Ground-state phase diagram of the Ising model on the hexagonal diamond lattice

The infinite hexagonal diamond lattice has sites (1,0,−1), (0,0,0), (0,0,3), (1,0,4), repeated with periods (1,1,0), (−1,2,0) and (0,0,8), with metric R² = 8x² + 8xy + 8y² + z². Each site has a spin σ = ±1, and H = Σ J σᵢσⱼ, counting each pair once, with couplings labelled by symmetry class.

class | R² | example | pairs per site
1 | 9 | (1,0,−1) to (0,0,0), Δz = ±1 | 3/2
1′ | 9 | (0,0,0) to (0,0,3), Δz = ±3 | 1/2
2 | 24 | (0,0,0) to (1,1,0), Δz = 0 | 3
4 | 33 | (0,0,0) to (1,1,3), Δz = ±3 | 3

Bound the ground-state energy per site, E₀, for all real J₁, J₁′, J₂ and J₄.

With spatial averages C = ⟨σᵢσⱼ⟩, the energy per site is E = (3/2)J₁C₁ + (1/2)J₁′C₁′ + 3J₂C₂ + 3J₄C₄. An inequality that holds in every state of a small cluster can be averaged over all the cluster's symmetry images. That makes it a linear constraint on these moments in any configuration, periodic or not. Below, a, b, c, … are the values on a cluster's sites, in order, and brackets give the classes of their pairs.

On the triangle a (1,0,−1), b (0,0,0), c (1,1,0) [ab, ac in class 1; bc in 2], ⟨(b+c−a)²⟩ = 3 − 4C₁ + 2C₂ ≥ 1, as the sum is odd, so L₁ = 1 − 2C₁ + C₂ ≥ 0.
On the right triangle a (0,0,0), b (1,1,0), c (0,0,3) [ac in 1′; ab in 2; bc in 4], (b+c−a)² ≥ 1 gives L₂ = 1 − C₁′ − C₂ + C₄ ≥ 0.
On (0,0,0), (−1,2,0), (1,1,3) [ab in 2; ac, bc in 4], (a+b−c)² ≥ 1 gives L₃ = 1 + C₂ − 2C₄ ≥ 0.
On the sites of L₃, (a+b+c)² ≥ 1 gives L₄ = 1 + C₂ + 2C₄ ≥ 0.
On (2,−1,0), (0,0,0), (1,1,0) [all pairs in class 2], (a+b+c)² ≥ 1 gives L₅ = 1 + 3C₂ ≥ 0.
On the sites of L₂, (a−b+c)² ≥ 1 gives L₆ = 1 + C₁′ − C₂ − C₄ ≥ 0.
On the sites of L₁, (a+b+c)² ≥ 1 gives L₇ = 1 + 2C₁ + C₂ ≥ 0.
On a (2,−1,0), b (0,0,0), c (1,1,0), d (0,0,3), e (1,1,3) [bd, ce in 1′; ab, ac, bc, de in 2; ad, ae, be, cd in 4], ⟨(a+b+c−d−e)²⟩ = 5 − 4C₁′ + 8C₂ − 8C₄ ≥ 1, so L₈ = 1 − C₁′ + 2C₂ − 2C₄ ≥ 0.
On the sites of L₈, ⟨(a+b+c+d+e)²⟩ = 5 + 4C₁′ + 8C₂ + 8C₄ ≥ 1, so L₉ = 1 + C₁′ + 2C₂ + 2C₄ ≥ 0.
On the centred tetrahedron a (1,0,−4), b (1,0,−1), c (2,−1,0), d (0,0,0), e (1,1,0) [bc, bd, be in 1; ab in 1′; cd, ce, de in 2; ac, ad, ae in a further class 2′, with R² = 24], ⟨(c+d+e−a−b)²⟩ = 5 − 6C₁ + 2C₁′ + 6C₂ − 6C₂′ ≥ 1, so 2 − 3C₁ + C₁′ + 3C₂ − 3C₂′ ≥ 0. On a (1,0,−1), b (2,−1,0), c (0,0,0), d (1,1,0), e (2,−1,3), f (0,0,3), g (1,1,3) [ab, ac, ad in 1; be, cf, dg in 1′; bc, bd, cd, ef, eg, fg in 2; ae, af, ag in 2′; bf, bg, ce, cg, de, df in 4], ⟨(a−b−c−d+e+f+g)²⟩ = 7 − 6C₁ − 6C₁′ + 12C₂ − 12C₄ + 6C₂′ ≥ 1, so 1 − C₁ − C₁′ + 2C₂ − 2C₄ + C₂′ ≥ 0. Adding these two with weights 1 and 3 cancels C₂′ and leaves L₁₀ = 5 − 6C₁ − 2C₁′ + 9C₂ − 6C₄ ≥ 0.
On the centred tetrahedron a (1,0,−4), b (1,0,−1), c (2,−1,0), d (0,0,0), e (1,1,0) [bc, bd, be in 1; ab in 1′; cd, ce, de in 2; ac, ad, ae in 2′], ⟨(a−b+c+d+e)²⟩ = 5 − 6C₁ − 2C₁′ + 6C₂ + 6C₂′ ≥ 1, so 2 − 3C₁ − C₁′ + 3C₂ + 3C₂′ ≥ 0. On a (1,0,−1), b (2,−1,0), c (0,0,0), d (1,1,0), e (2,−1,3), f (0,0,3), g (1,1,3) [ab, ac, ad in 1; be, cf, dg in 1′; bc, bd, cd, ef, eg, fg in 2; ae, af, ag in 2′; bf, bg, ce, cg, de, df in 4], ⟨(b+c+d+e+f+g−a)²⟩ = 7 − 6C₁ + 6C₁′ + 12C₂ + 12C₄ − 6C₂′ ≥ 1, so 1 − C₁ + C₁′ + 2C₂ + 2C₄ − C₂′ ≥ 0. Adding these two with weights 1 and 3 cancels C₂′ and leaves L₁₁ = 5 − 6C₁ + 2C₁′ + 9C₂ + 6C₄ ≥ 0.
On the centred tetrahedron a (1,0,−4), b (1,0,−1), c (2,−1,0), d (0,0,0), e (1,1,0) [bc, bd, be in 1; ab in 1′; cd, ce, de in 2; ac, ad, ae in 2′], ⟨(a+b+c+d+e)²⟩ = 5 + 6C₁ + 2C₁′ + 6C₂ + 6C₂′ ≥ 1, so 2 + 3C₁ + C₁′ + 3C₂ + 3C₂′ ≥ 0. On a (1,0,−1), b (2,−1,0), c (0,0,0), d (1,1,0), e (2,−1,3), f (0,0,3), g (1,1,3) [ab, ac, ad in 1; be, cf, dg in 1′; bc, bd, cd, ef, eg, fg in 2; ae, af, ag in 2′; bf, bg, ce, cg, de, df in 4], ⟨(a+b+c+d−e−f−g)²⟩ = 7 + 6C₁ − 6C₁′ + 12C₂ − 12C₄ − 6C₂′ ≥ 1, so 1 + C₁ − C₁′ + 2C₂ − 2C₄ − C₂′ ≥ 0. Adding these two with weights 1 and 3 cancels C₂′ and leaves L₁₂ = 5 + 6C₁ − 2C₁′ + 9C₂ − 6C₄ ≥ 0.
On the centred tetrahedron a (1,0,−4), b (1,0,−1), c (2,−1,0), d (0,0,0), e (1,1,0) [bc, bd, be in 1; ab in 1′; cd, ce, de in 2; ac, ad, ae in 2′], ⟨(b+c+d+e−a)²⟩ = 5 + 6C₁ − 2C₁′ + 6C₂ − 6C₂′ ≥ 1, so 2 + 3C₁ − C₁′ + 3C₂ − 3C₂′ ≥ 0. On a (1,0,−1), b (2,−1,0), c (0,0,0), d (1,1,0), e (2,−1,3), f (0,0,3), g (1,1,3) [ab, ac, ad in 1; be, cf, dg in 1′; bc, bd, cd, ef, eg, fg in 2; ae, af, ag in 2′; bf, bg, ce, cg, de, df in 4], ⟨(a+b+c+d+e+f+g)²⟩ = 7 + 6C₁ + 6C₁′ + 12C₂ + 12C₄ + 6C₂′ ≥ 1, so 1 + C₁ + C₁′ + 2C₂ + 2C₄ + C₂′ ≥ 0. Adding these two with weights 1 and 3 cancels C₂′ and leaves L₁₃ = 5 + 6C₁ + 2C₁′ + 9C₂ + 6C₄ ≥ 0.

These enclose a polytope with 12 vertices. As E is linear, its least value at a vertex bounds E₀ from below.

vertex | k with Lₖ = 0 | C₁ | C₁′ | C₂ | C₄ | E
I | 1, 2, 3, 6, 8, 10 | 1 | 1 | 1 | 1 | (3J₁ + J₁′ + 6J₂ + 6J₄)/2
II | 1, 2, 4, 6, 9, 11 | 1 | −1 | 1 | −1 | (3J₁ − J₁′ + 6J₂ − 6J₄)/2
III | 2, 3, 6, 7, 8, 12 | −1 | 1 | 1 | 1 | (J₁′ + 6J₂ + 6J₄ − 3J₁)/2
IV | 2, 4, 6, 7, 9, 13 | −1 | −1 | 1 | −1 | (6J₂ − 3J₁ − J₁′ − 6J₄)/2
V | 1, 2, 4, 5, 8, 10, 11 | 1/3 | 1 | −1/3 | −1/3 | (J₁ + J₁′ − 2J₂ − 2J₄)/2
VI | 1, 3, 5, 6, 9, 10, 11 | 1/3 | −1 | −1/3 | 1/3 | (J₁ − J₁′ − 2J₂ + 2J₄)/2
VII | 2, 4, 5, 7, 8, 12, 13 | −1/3 | 1 | −1/3 | −1/3 | (J₁′ − J₁ − 2J₂ − 2J₄)/2
VIII | 3, 5, 6, 7, 9, 12, 13 | −1/3 | −1 | −1/3 | 1/3 | (2J₄ − J₁ − J₁′ − 2J₂)/2
IX | 4, 5, 9, 11 | 1/9 | 1/3 | −1/3 | −1/3 | (J₁ + J₁′ − 6J₂ − 6J₄)/6
X | 3, 5, 8, 10 | 1/9 | −1/3 | −1/3 | 1/3 | (J₁ − J₁′ − 6J₂ + 6J₄)/6
XI | 4, 5, 9, 13 | −1/9 | 1/3 | −1/3 | −1/3 | (J₁′ − J₁ − 6J₂ − 6J₄)/6
XII | 3, 5, 8, 12 | −1/9 | −1/3 | −1/3 | 1/3 | (6J₄ − J₁ − J₁′ − 6J₂)/6

Periodic structures realize these:
I: σ = +1 everywhere.
II: σ = −1 only where 2x − 2y + 3z ≡ 2, 3 mod 6 (4-site cell).
III: σ = −1 only where x − y ≡ 1 mod 3 (4-site cell).
IV: σ = −1 only where z ≡ 0 mod 2 (4-site cell).
V: σ = −1 only where x − y ≡ 0, 1 mod 6 (8-site cell).
VI: σ = −1 only where x + y + z ≡ 0 mod 2 (8-site cell).
VII: σ = −1 only where x + y ≡ 0 mod 2 (8-site cell).
VIII: σ = −1 only where x − y + 3z ≡ 0, 1 mod 6 (8-site cell).
IX: σ = −1 only where 8x + 3z ≡ 0, 4, 8, 13, 17, 21 mod 24 (12-site cell).
X: σ = +1 only where 2y + 3z ≡ 0, 5 mod 6 (12-site cell).
XI: σ = −1 only where 2x + 3z ≡ 0, 2, 5 mod 6 (12-site cell).
XII: σ = −1 only where 8x + 3z ≡ 0, 1, 4, 16, 17, 21 mod 24 (12-site cell).

As all 12 are realized, the bound is always exact. A realized vertex is a ground state wherever no adjacent vertex (in brackets) is lower, for example:
X: 2J₁ + J₁′ + 6J₂ + 3J₄ ≥ 0 (I), J₁ + 2J₁′ ≥ 6J₄ (V), J₁ ≥ J₁′ (VI), J₁ ≤ 0 (XII).
XI: 6J₂ ≥ 2J₁ + J₁′ + 3J₄ (IV), J₁′ ≥ J₁ (VII), 6J₄ ≥ J₁ + 2J₁′ (VIII), J₁ ≥ 0 (IX).
XII: J₁′ + 6J₂ + 3J₄ ≥ 2J₁ (III), 2J₁′ ≥ J₁ + 6J₄ (VII), J₁ + J₁′ ≤ 0 (VIII), J₁ ≥ 0 (X).

The last table starts from the box in which each moment has its own range, and admits the Lₖ by cluster size. It counts the region's vertices and those that a structure realizes. The searches whose results were kept took 1 s.

inequalities | vertices | realized | relative volume
none | 16 | 4 | 9.11
up to 3 sites | 12 | 8 | 1.24
up to 5 sites | 12 | 8 | 1.01
up to 7 sites | 12 | 12 | 1.00